Proving Temple's hypothesis for ¹Σ⁺ and ³Π in CH₃⁷⁺ (line with spacings R, 3R/2 and R, R = 1 bohr)

Two electrons move in the continuum around fixed nuclei: H(1), C, H(2) and H(3) lie on a line in that order, with spacings R, 3R/2 and R, where R = 1. In atomic units Ĥ = h₁ + h₂ + 1/r₁₂, with h = −∇²/2 − 1/r_H(1) − 6/r_C − 1/r_H(2) − 1/r_H(3). Energies omit the nuclear repulsion, 1/1 + 6/1 + 6/1.5 + 1/2.5 + 6/2.5 + 1/3.5 ≈ 14.086. The point group is C∞v, of whose rotations about the z axis only multiples of 45° are used to sort the states. In each of the sectors ¹Σ⁺ (totally symmetric) and ³Π (transforming like x), the levels are E₀ ≤ E₁ ≤ …, with each multiplet counted once. How much repulsion must a bound on E₁ keep for Temple's inequality to bound E₀?

Bounds are rounded outwards (lower ones and ρ down, upper ones up). Gaps and widths come from the printed numbers, and the gaps are rounded up.

For a normalized ψ of K symmetrized correlated Gaussians, λ = ⟨Ĥ⟩ is an upper bound and r = (Ĥ − λ)ψ is the residual. If λ < ρ ≤ E₁, then (Ĥ − E₀)(Ĥ − ρ) ≥ 0, which gives Temple's E₀ ≥ λ − ‖r‖²/(ρ − λ). Even with half its kinetic energy, h is certified to stay above −42. So with T the electrons' kinetic energy and any s > 0, Ĥ + c ≥ (T + s)/2 for c = 84 + s/2. Dividing the product by Ĥ + c discounts the residual's short wavelengths, and gives the weighted bound E₀ ≥ λ − μ(ρ + c)/(ρ − λ) for a certified μ ≥ 2⟨r|(T + s)⁻¹|r⟩. Both norms are rounded up far enough to cover the rounding of λ.

The states of h below −2.83 are counted by the eigenvalues above 1 of its Birman–Schwinger kernel. Expanding that in 1540 Sturmians, with a bound on the rest, shows that eigenvalue number 16 is at most 0.965, so there are only 15: 7×σ + 3×π + δ. Gaussian orbitals |i⟩ approximate those, and 7×σ + 3×π + δ more, marked °, allow for correlation. Bounds on their residuals prove h ≥ Σ eᵢ|i⟩⟨i| − 2.83(1 − P), where P projects on all 30. These are the main ones used below, with their radius about the centre of charge, their mean inverse distance from each kind of centre (which shows where they sit) and their e:

orbital | √⟨r²⟩ | ⟨1/r_H(1)⟩ | ⟨1/r_C⟩ | ⟨1/r_H(2)⟩ | ⟨1/r_H(3)⟩ | e
1σ | 0.442 | 1.00 | 6.00 | 0.67 | 0.40 | −20.072
2σ | 1.07 | 1.52 | 1.50 | 0.64 | 0.38 | −6.916
3σ | 1.02 | 0.78 | 1.48 | 0.91 | 0.48 | −6.540
1π | 0.932 | 0.87 | 1.55 | 0.62 | 0.39 | −6.368
4σ | 1.6 | 0.51 | 0.79 | 1.42 | 0.99 | −4.590
5σ | 1.7 | 1.04 | 0.85 | 0.57 | 0.46 | −3.779
2π | 1.6 | 0.64 | 0.76 | 0.73 | 0.49 | −3.756
6σ | 2.2 | 0.74 | 0.77 | 0.43 | 0.35 | −3.350
3π | 2.0 | 0.63 | 0.78 | 0.45 | 0.34 | −3.335
4π° | 1.5 | 0.84 | 1.26 | 0.56 | 0.40 | −1.891
9σ° | 1.6 | 0.87 | 1.04 | 1.11 | 0.45 | −1.529
5π° | 1.3 | 0.81 | 1.57 | 0.63 | 0.39 | −1.015
6π° | 0.64 | 0.96 | 4.09 | 0.66 | 0.40 | 6.211

Without repulsion a configuration has its bare energy, the sum of its e. A state with an electron outside P is only known to lie above −20.072 − 2.83 = −22.902, a ceiling on every bound from these orbitals. Bazley's projection restores part of the repulsion: by Cauchy–Schwarz, 1/r₁₂ is at least the operator that is (Q r₁₂ Q)⁻¹ on a set Q of configurations and 0 elsewhere, so that replacement lowers every level. A bound is set either by an eigenvalue of the matrix inside Q or by something left outside. Q starts from the lowest two configurations. Each later step adds the lowest one outside if that holds the bound down, and otherwise the one that gains most at that step. The first few give a certificate: with their bare energies D on a diagonal and a rounded matrix M ≥ Q r₁₂ Q, completing squares in D + M⁻¹ − x leaves as many negative ones as there are eigenvalues below x. That is done with the exact M⁻¹ and shown rounded, without terms under 0.0005, and rounding M and x can leave it a little below the table's row for the same configurations. The conclusions use each table's last row, and not these short certificates. Each table also shows how far below λ the two bounds on E₀ fall with that ρ, rounded up.

¹Σ⁺ has 14·15/2 (σ⊗σ) + 6·7/2 (π⊗π) + 2·3/2 (δ⊗δ) = 129 configurations. With K = 128 (7.6 s), λ = −36.5411811, ‖r‖² = 6.28, s = 20, c = 94 and μ = 2.20×10⁻⁶.

added to Q | its bare energy | ρ set by | ρ | ρ − λ | Temple gap | weighted gap
nothing |  | 1σ 2σ | −26.988 | 9.5531811 | 0.658 | 0.0000155
(1σ)² | −20.072 − 20.072 = −40.144 | 1σ 2σ | −26.988 | 9.5531811 | 0.658 | 0.0000155
1σ 2σ | −20.072 − 6.916 = −26.988 | 1σ 3σ | −26.612 | 9.9291811 | 0.633 | 0.0000150
1σ 3σ | −20.072 − 6.540 = −26.612 | Q's matrix | −25.816 | 10.7251811 | 0.586 | 0.0000140
1σ 5σ | −20.072 − 3.779 = −23.851 | Q's matrix | −25.792 | 10.7491811 | 0.585 | 0.0000140
1σ 6σ | −20.072 − 3.350 = −23.422 | Q's matrix | −25.767 | 10.7741811 | 0.583 | 0.0000140
1σ 9σ° | −20.072 − 1.529 = −21.601 | Q's matrix | −25.746 | 10.7951811 | 0.582 | 0.0000140
all 129 |  | Q's matrix | −25.611 | 10.9301811 | 0.575 | 0.0000138

Dropping the repulsion already gives ρ > λ. For the first three, with x = −25.817:

rows of M | rows of M⁻¹, to four decimals | diagonal of D + M⁻¹ − x
0.366  −0.032  −0.102 | 2.8192  0.1027  0.2797 | −11.5078
−0.032  0.857  0.008 | 0.1027  1.1707  0.0011 | −0.0003
−0.102  0.008  1.025 | 0.2797  0.0011  1.0034 | 0.2084

The quadratic form is about −11.508(v₁ − 0.009v₂ − 0.024v₃)² + 0.215(v₃ + 0.017v₂)² + 0.0005v₂². Outside Q nothing is below 1σ 4σ at −24.662, so E₁ ≥ −25.817, against the table's −25.816.

³Π has 14·6 (σ⊗π) + 6·2 (π⊗δ) = 96 configurations. With K = 256 (56 s), λ = −25.105242, ‖r‖² = 6.35, s = 20, c = 94 and μ = 1.31×10⁻⁵. This ψ also reaches ³Φ, which Bazley's bound puts above −22.902.

added to Q | its bare energy | ρ set by | ρ | ρ − λ | Temple gap | weighted gap
nothing |  | 1σ 2π | −23.828 | 1.277242 | 4.98 | 0.000720
1σ 1π | −20.072 − 6.368 = −26.440 | 1σ 2π | −23.828 | 1.277242 | 4.98 | 0.000720
1σ 2π | −20.072 − 3.756 = −23.828 | 1σ 3π | −23.407 | 1.698242 | 3.74 | 0.000545
1σ 3π | −20.072 − 3.335 = −23.407 | Q's matrix | −23.183 | 1.922242 | 3.31 | 0.000483
1σ 4π° | −20.072 − 1.891 = −21.963 | Q's matrix | −23.158 | 1.947242 | 3.27 | 0.000477
1σ 5π° | −20.072 − 1.015 = −21.087 | Q's matrix | −23.142 | 1.963242 | 3.24 | 0.000473
1σ 6π° | −20.072 + 6.211 = −13.861 | Q's matrix | −23.139 | 1.966242 | 3.23 | 0.000473
all 96 |  | Q's matrix | −23.132 | 1.973242 | 3.22 | 0.000471

Dropping the repulsion already gives ρ > λ. For the first three, with x = −23.184:

rows of M | rows of M⁻¹, to four decimals | diagonal of D + M⁻¹ − x
0.865  −0.077  −0.254 | 1.2095  0.0467  0.1677 | −2.0465
−0.077  1.558  0.121 | 0.0467  0.6470  −0.0369 | 0.0030
−0.254  0.121  1.798 | 0.1677  −0.0369  0.5824 | 0.3594

The quadratic form is about −2.047(v₁ − 0.023v₂ − 0.082v₃)² + 0.373(v₃ − 0.089v₂)² + 0.0012v₂². Outside Q nothing is below the ceiling at −22.902, so E₁ ≥ −23.184, against the table's −23.183.

Below, E₀ is enclosed by λ and the smallest gap. Separate Ritz calculations bound E₁ from above. The width of E₀'s enclosure is given relative to the ionization energy (the ion's ground energy, from a separate trial function, less this level's upper bound: −20.067 + 36.541 = 16.474 for ¹Σ⁺, −20.067 + 25.105 = 5.038 for ³Π).

sector | leading configurations of E₀ → E₁ (uncertified) | E₀ | width | E₁ | E₁ − E₀
¹Σ⁺ | (1σ)² (99%) → 1σ 2σ (94%) | [−36.5411949, −36.5411811] | 0.000084% | [−25.611, −25.574] | [10.930, 10.968]
³Π | 1σ 1π (98%) → 1σ 2π (99%) | [−25.105713, −25.105242] | 0.0093% | [−23.132, −23.082] | [1.973, 2.024]

The second Ritz value of ψ's Gaussians, −25.354 in ¹Σ⁺, is above E₁ and would be a false ρ. ³Π is not the lowest triplet, as a separate trial function gives ³Σ⁺ ≤ −25.7116.